Rydberg blockade on a 10-site fragment of the body-centred cubic lattice, at detuning Δ = 1

Among 10 atoms, the blockaded pairs are 1–3, 1–4, 1–5, 2–3, 2–5, 2–6, 3–7, 3–8, 4–7, 4–9, 5–7, 5–8, 6–8, 6–10. No such pair may be doubly excited. In units of half the Rabi frequency, H = −Σ σˣᵢ − Δk on the allowed configurations, where k counts excited atoms and Δ = 1. Bound the lowest energy E₀.

Bounds, including those on Hψ/ψ, ⟨k⟩ and the cliques' levels, are rounded outwards (lower ones down, upper ones up). Widths come from the printed bounds.

Keeping the blockade only inside the cliques {1}, {2}, {3,7}, {4,9}, {5,8}, {6,10} enlarges the space, which can only lower the energy. Each clique is then a superatom whose drive grows as √size, with lowest level −(1 + √(1 + 4×2))/2 = −2 and −(1 + √(1 + 4×1))/2 > −1.619, so E₀ ≥ −4×2 − 2×1.619 = −11.238.

Off-diagonal elements are ≤ 0, so E₀ ≥ min Hψ/ψ for any ψ > 0 (Barta). The N(k) configurations with k excitations leave at most F(k) atoms free to be excited. Take ψ = 1.13ᵏ. Then Hψ/ψ (last column) is lowest for an excited set that leaves the most free:
k | N | such a set | its free atoms | F | −k/1.13 − k − 1.13F ≥
0 | 1 | {} | {1…10} | 10 | −11.3
1 | 10 | {9} | {1,2,3,5,6,7,8,10} | 8 | −10.93
2 | 31 | {9,10} | {1,2,3,5,7,8} | 6 | −10.55
3 | 38 | {1,7,9} | {2,6,8,10} | 4 | −10.18
4 | 21 | {1,2,7,8} | {9,10} | 2 | −9.8
5 | 6 | {1,2,7,8,9} | {10} | 1 | −10.56
6 | 1 | {1,2,7,8,9,10} | {} | 0 | −11.31
So this ψ gives E₀ ≥ −11.31. From above, ψ = 2ᵏ weights the rows by N×4ᵏ ≈ 1, 40, 496, 2432, 5376, 6144, 4096. The unrounded weights give ⟨k⟩ ≥ 4.580, so E₀ ≤ −(1 + 2/2)⟨k⟩ ≤ −9.16.

Now let ψ be any function of k. Barta gives E₀ ≥ −10.25 if every ratio r(k) = ψ(k+1)/ψ(k) has F(k)r(k) ≤ 10.25 − k − k/r(k−1). Rounding each down:
  r(0) = 10.25/10 → 1.025
  r(1) = (10.25 − 1 − 1/1.025)/8 → 1.034
  r(2) = (10.25 − 2 − 2/1.034)/6 → 1.052
  r(3) = (10.25 − 3 − 3/1.052)/4 → 1.099
  r(4) = (10.25 − 4 − 4/1.099)/2 → 1.305
  r(5) = (10.25 − 5 − 5/1.305)/1 → 1.418
and finally 10.25 − 6 − 6/1.418 ≈ 0.019 ≥ 0. This is a tridiagonal eigenproblem with squared off-diagonals (k+1)F(k) = 10, 16, 18, 16, 10, 6. Rayleigh's upper bound replaces F(k) by its mean (k+1)N(k+1)/N(k), giving 10, 2²×31/10 ≈ 12.4, 3²×38/31 ≈ 11.0, 4²×21/38 ≈ 8.84, 5²×6/21 ≈ 7.14, 6²×1/6 ≈ 6.00.

Or each excited atom brings its own factor:
atoms | neighbours | factor | true occupation ≈
9, 10 | 9: {4} | 1.34 | 0.72
1, 2, 7, 8 | 1: {3,4,5} | 1.34 | 0.72
4, 6 | 4: {1,7,9} | 0.62 | 0.002
3, 5 | 3: {1,2,7,8} | 0.62 | 0.001
Of the 108 configurations, none is worse than the first of these three:
  none excited, all free: −6×1.34 − 4×0.62 ≥ −10.520
  {1,2,7,8,9,10} excited, none free: −6 − 6/1.34 ≥ −10.478
  {3,4,5,6} excited, none free: −4 − 4/0.62 ≥ −10.452
So E₀ ≥ −10.520, against −11.31 with one factor.

Barta's and Rayleigh's bounds, each optimized separately, with parameters counted after symmetry and widths relative to the 3.7229 that driving provably gains below −6:
  ψ(k), from the two tridiagonal eigenvalues (6 parameters): [−10.2474, −9.1969], 28%
  a factor per excited atom (4 parameters): [−10.4879, −9.7219], 21%
  × a function of k (9 parameters): [−9.9613, −9.7223], 6.4%
  × a factor per free atom (12 parameters): [−9.7412, −9.7229], 0.49%
  × second-neighbour pair factors (17 parameters): [−9.7290, −9.7229], 0.16%
  eigenvector (all 108 configurations): [−9.7230, −9.7229]

Eigenvectors also give E₀ ≥ −8.6857 at Δ = 0.75 and −10.8335 at 1.25. By concavity in Δ, the ground state's ⟨k⟩ lies between 4(9.7229 − 8.6857) = 4.1488 and 4(10.8335 − 9.7229) = 4.4424.